Casimir bounds for a Heisenberg magnet on a graph of ten sites and 13 bonds

Site i has spin sᵢ and spin vector Sᵢ (ħ = 1). Enclose the lowest eigenvalue E₀ of
  (a) H = S₁·S₂ + 2S₁·S₃ + 2S₂·S₄ + S₃·S₄ + S₃·S₅ + 2S₄·S₆ + 2S₄·S₇ + 2S₅·S₇ + S₆·S₈ + S₇·S₈ + 2S₇·S₉ + 2S₈·S₁₀ + S₉·S₁₀, with all spins 1/2
  (b) H = S₁·S₂ + S₁·S₃ + 3S₂·S₄ + 5S₃·S₄ + S₃·S₅ + 3S₄·S₆ + 5S₄·S₇ + S₅·S₇ + 5S₆·S₈ + 5S₇·S₈ + 5S₇·S₉ + 3S₈·S₁₀ + S₉·S₁₀, with all spins 1/2

Bounds are rounded outwards (lower ones down, upper ones up). Percentages come from the rounded numbers as printed.

(a) Giving each term its own lowest eigenvalue, E₀ ≥ −15. Larger blocks can do better, and the addition of angular momenta solves some of them.

If the spins of two groups of sites add up to p ≥ q, the scalar product of their spin vectors is at least −q(p + 1). Allowing stars (a site with some of its neighbours), write H as the sum of the left sides in
  S₁·(S₂ + S₃) ≥ −(1/2)·2 = −1
  S₃·(S₁ + S₅) ≥ −1
  S₄·(S₂ + S₆) ≥ −1
  S₄·(S₂ + S₃ + S₆ + S₇) ≥ −(1/2)·3 = −3/2
  S₇·(S₅ + S₉) ≥ −1
  S₇·(S₄ + S₅ + S₈ + S₉) ≥ −3/2
  S₈·(S₆ + S₁₀) ≥ −1
  S₁₀·(S₈ + S₉) ≥ −1
The shared terms add up: 1 + 1 = 2 for S₁·S₃, S₂·S₄, S₄·S₆, S₄·S₇, S₅·S₇, S₇·S₉, S₈·S₁₀. So E₀ ≥ −9. Allowing bipartite blocks (two groups with every bond between them) gains nothing.

For an upper bound, take a + b − c + d, where a = (1,2)(3,5)(4,6)(7,9)(8,10), b = (1,3)(2,4)(5,6)(7,9)(8,10), c = (1,3)(2,9)(4,6)(5,7)(8,10), d = (1,3)(2,4)(5,7)(6,8)(9,10) are products of singlets (↑↓ − ↓↑)/√2. Between two of them, Sᵢ·Sⱼ is −3/4 or 3/4 times the overlap if their bonds link i to j in an odd or even number of steps, and otherwise 0. So
  ⟨a|H|a⟩ = (3/4)(−1 − 1 − 2 − 2 − 2) = −6
  ⟨a|b⟩ = 1/4, ⟨a|H|b⟩ = (3/16)(−1 − 2 − 2 − 1 − 1 − 2 − 2 − 2) = −39/16
  ⟨a|c⟩ = −1/4, ⟨a|H|c⟩ = (−3/16)(−1 − 2 − 1 − 2 − 2 − 2 − 2) = 9/4
  ⟨a|d⟩ = 1/16, ⟨a|H|d⟩ = (3/64)(−1 − 2 − 2 − 1 − 1 − 2 − 2 − 2 − 1 − 1 − 2 − 2 − 1) = −15/16
  ⟨b|H|b⟩ = (3/4)(−2 − 2 − 2 − 2) = −6
  ⟨b|c⟩ = −1/4, ⟨b|H|c⟩ = (−3/16)(−2 − 2 − 2 − 2 − 2 − 2 − 2) = 21/8
  ⟨b|d⟩ = 1/4, ⟨b|H|d⟩ = (3/16)(−2 − 2 − 2 − 1 − 1 − 2 − 2 − 1) = −39/16
  ⟨c|H|c⟩ = (3/4)(−2 − 2 − 2 − 2) = −6
  ⟨c|d⟩ = −1/4, ⟨c|H|d⟩ = (−3/16)(−2 − 2 − 2 − 2 − 1 − 2 − 1) = 9/4
  ⟨d|H|d⟩ = (3/4)(−2 − 2 − 2 − 1 − 1) = −6
and ⟨H⟩ = [−6 + 2·(−39/16) − 2·(9/4) + 2·(−15/16) − 6 − 2·(21/8) + 2·(−39/16) − 6 − 2·(9/4) − 6]/[1 + 2·(1/4) − 2·(−1/4) + 2·(1/16) + 1 − 2·(−1/4) + 2·(1/4) + 1 − 2·(−1/4) + 1] = −399/53 ≤ −7.5283.

Hence −9 ≤ E₀ ≤ −7.5283, a gap of 20% of the trial energy's depth below the spectrum's mean (at 0). Numerically (uncertified) E₀ ≈ −8.2284, so the lower bound has 52% of the slack.

(b) Term by term, E₀ ≥ −117/4.

Allowing stars, write H as the sum of the left sides in
  S₁·S₂ ≥ −(1/2)·(3/2) = −3/4
  S₃·S₄ ≥ −3/4
  2S₆·S₈ ≥ −2·(1/2)·(3/2) = −3/2
  2S₇·S₉ ≥ −3/2
  S₃·(S₁ + S₄ + S₅) ≥ −(1/2)·(5/2) = −5/4
  3S₄·(S₂ + S₃ + S₆ + S₇) ≥ −3·(1/2)·3 = −9/2
  S₇·(S₄ + S₈ + S₉) ≥ −5/4
  S₇·(S₄ + S₅ + S₈ + S₉) ≥ −3/2
  3S₈·(S₆ + S₇ + S₁₀) ≥ −3·(1/2)·(5/2) = −15/4
  S₉·(S₇ + S₁₀) ≥ −1
Here 1 + 1 + 3 = 5 for S₃·S₄, S₇·S₈; 2 + 3 = 5 for S₆·S₈; 2 + 1 + 1 + 1 = 5 for S₇·S₉; 3 + 1 + 1 = 5 for S₄·S₇. So E₀ ≥ −71/4 = −17.75. Allowing bipartite blocks gains nothing.

For an upper bound, take 3a − 2b − 2c − 2d, where a = (1,2)(3,4)(5,10)(6,8)(7,9), b = (1,2)(3,4)(5,6)(7,8)(9,10), c = (1,2)(3,5)(4,7)(6,8)(9,10), d = (1,2)(3,5)(4,6)(7,9)(8,10). So
  ⟨a|H|a⟩ = (3/4)(−1 − 5 − 5 − 5) = −12
  ⟨a|b⟩ = −1/4, ⟨a|H|b⟩ = (−3/16)(−1 − 5 − 1 − 5 − 5 − 5 − 3 − 1) = 39/8
  ⟨a|c⟩ = −1/4, ⟨a|H|c⟩ = (−3/16)(−1 − 5 − 1 − 5 − 1 − 5 − 5 − 1) = 9/2
  ⟨a|d⟩ = −1/4, ⟨a|H|d⟩ = (−3/16)(−1 − 5 − 1 − 3 − 5 − 5 − 3) = 69/16
  ⟨b|H|b⟩ = (3/4)(−1 − 5 − 5 − 1) = −9
  ⟨b|c⟩ = 1/4, ⟨b|H|c⟩ = (3/16)(−1 − 5 − 1 − 3 − 5 − 1 − 5 − 5 − 1) = −81/16
  ⟨b|d⟩ = 1/4, ⟨b|H|d⟩ = (3/16)(−1 − 5 − 1 − 3 − 5 − 5 − 3 − 1) = −9/2
  ⟨c|H|c⟩ = (3/4)(−1 − 1 − 5 − 5 − 1) = −39/4
  ⟨c|d⟩ = 1/4, ⟨c|H|d⟩ = (3/16)(−1 − 1 − 3 − 5 − 5 − 5 − 5 − 3 − 1) = −87/16
  ⟨d|H|d⟩ = (3/4)(−1 − 1 − 3 − 5 − 3) = −39/4
and ⟨H⟩ = [9·(−12) − 12·(39/8) − 12·(9/2) − 12·(69/16) + 4·(−9) + 8·(−81/16) + 8·(−9/2) + 4·(−39/4) + 8·(−87/16) + 4·(−39/4)]/[9 − 12·(−1/4) − 12·(−1/4) − 12·(−1/4) + 4 + 8·(1/4) + 8·(1/4) + 4 + 8·(1/4) + 4] = −225/16 = −14.0625.

Hence −17.75 ≤ E₀ ≤ −14.0625, a gap of 26% of the trial energy's depth below the spectrum's mean (at 0). Numerically E₀ ≈ −15.4414, so the lower bound has 63% of the slack.